Free energy of the three-state Potts antiferromagnet in a field on the body-centred cubic lattice

The infinite body-centred cubic lattice has a site at each integer (x,y,z). Bonds join sites that differ by (1,0,0), (0,1,0), (0,0,1) or (1,1,1). Each site has a colour a, b or c. δᵢⱼ is 1 for equal colours, uᵢ is 1 for colour a, and both are otherwise 0. The Boltzmann weight has a factor (2/3)^δᵢⱼ for each bond and (1/3)^uᵢ for each site. Z sums these weights on a box of N sites with free boundaries. Bound p = lim (ln Z)/N, which is −βf per site.

Bounds are rounded outwards (lower ones down, upper ones up), and the gaps between them come from the printed numbers.

Label sublattices by x + y + z mod 2, and give the states a, b, c independent probabilities (2/11, 1/11, 8/11) on sublattice 0; (2/11, 8/11, 1/11) on sublattice 1. By Gibbs–Bogoliubov, p is at least any state's entropy plus its mean log weight, here 0.75955 + (80/121) ln(2/3) + (2/11) ln(1/3), so p ≥ 0.2917.

Order the sites by z, then y, then x, and write the weight as a product of one factor W per site, which depends on that site and on a few earlier ones, its shield. Summing over the last site turns its W into a number R(shield), and so on backwards, so each site multiplies Z by between min R and max R. Moving a positive factor from some sites in one W to their translates in another leaves p unchanged, and can make R more even. Site 0 is the origin, and its shield is the first k of 1, 2, … = (−1,0,0), (0,−1,0), (0,0,−1), (−1,−1,−1), (1,−1,0), (0,1,−1), (1,0,−1), (−1,−1,0), (−1,0,−1). Shield states are listed up to exchanging b and c.

With nothing moved, only the sites that interact with site 0 matter.
W = (2/3)^(δ₀₁ + δ₀₂ + δ₀₃ + δ₀₄) · (1/3)^u₀. The 41 sums run from R(bbcc) = 1/3 + 2×4/9 = 11/9 to R(aaaa) = 16/243 + 2 = 502/243.
Hence 11/9 ≤ e^p ≤ 502/243, and 0.200 ≤ p ≤ 0.726.

At k = 4, move factors from 1 to 0; 2 to 0; 3 to 0 and 4 to 0.
W = (2/3)^(δ₀₁ + δ₀₂ + δ₀₃ + δ₀₄) · (1/3)^u₀ · (14/13)^(4u₀ − u₁ − u₂ − u₃ − u₄). The 41 sums run from R(abbc) = 0.2776 + 0.4127 + 0.6190 ≈ 1.309 to R(bbbb) = 0.448 + 0.198 + 1 = 1.646.
Hence, rounding outwards, 1.309 ≤ e^p ≤ 1.646, and 0.269 ≤ p ≤ 0.499.

Next, arbitrary moved factors are optimized for each side separately, the lower one by a local search. The upper bound is then the Markov entropy decomposition, which replaces the entropy per site by that of a site given its shield. Gaps are relative to Δ = p − 0.1918, the gain over uniformly random states, which is 0.147 at the midpoint of the best bounds.
k | shield states | p ≥ | p ≤ | gap/Δ | time
4 | 41 | 0.271 | 0.486 | 146% | 0.09 s
5 | 122 | 0.273 | 0.434 | 110% | 0.1 s
6 | 365 | 0.274 | 0.426 | 103% | 0.2 s
7 | 1,094 | 0.279 | 0.401 | 83% | 0.5 s
8 | 3,281 | 0.280 | 0.392 | 76% | 2 s
9 | 9,842 | 0.289 | 0.385 | 65% | 10 s

No lower bound in the table beats the product state's, so the result is 0.2917 ≤ p ≤ 0.385. The Bethe approximation, 0.3255, is not excluded by the bounds. At k = 6, the upper bound is 0.726 with nothing moved, 0.486 with one-site factors and 0.426 with pairs, as with all factors.

The local distribution that attains the k = 9 upper bound has, uncertified, ⟨δᵢⱼ⟩ = 0.178 and ⟨uᵢ⟩ = 0.207, against 0.165 and 0.182 in the product state. With the weight (1/3)^(uᵢ) changed to w^(uᵢ), w = 1/6 gives p ≤ 0.2664 and w = 2/3 gives p ≤ 0.5552. As p is convex in ln w, with slope ⟨uᵢ⟩, chords to p ≥ 0.2917 prove 0.03 ≤ ⟨uᵢ⟩ ≤ 0.39, averaged over sites.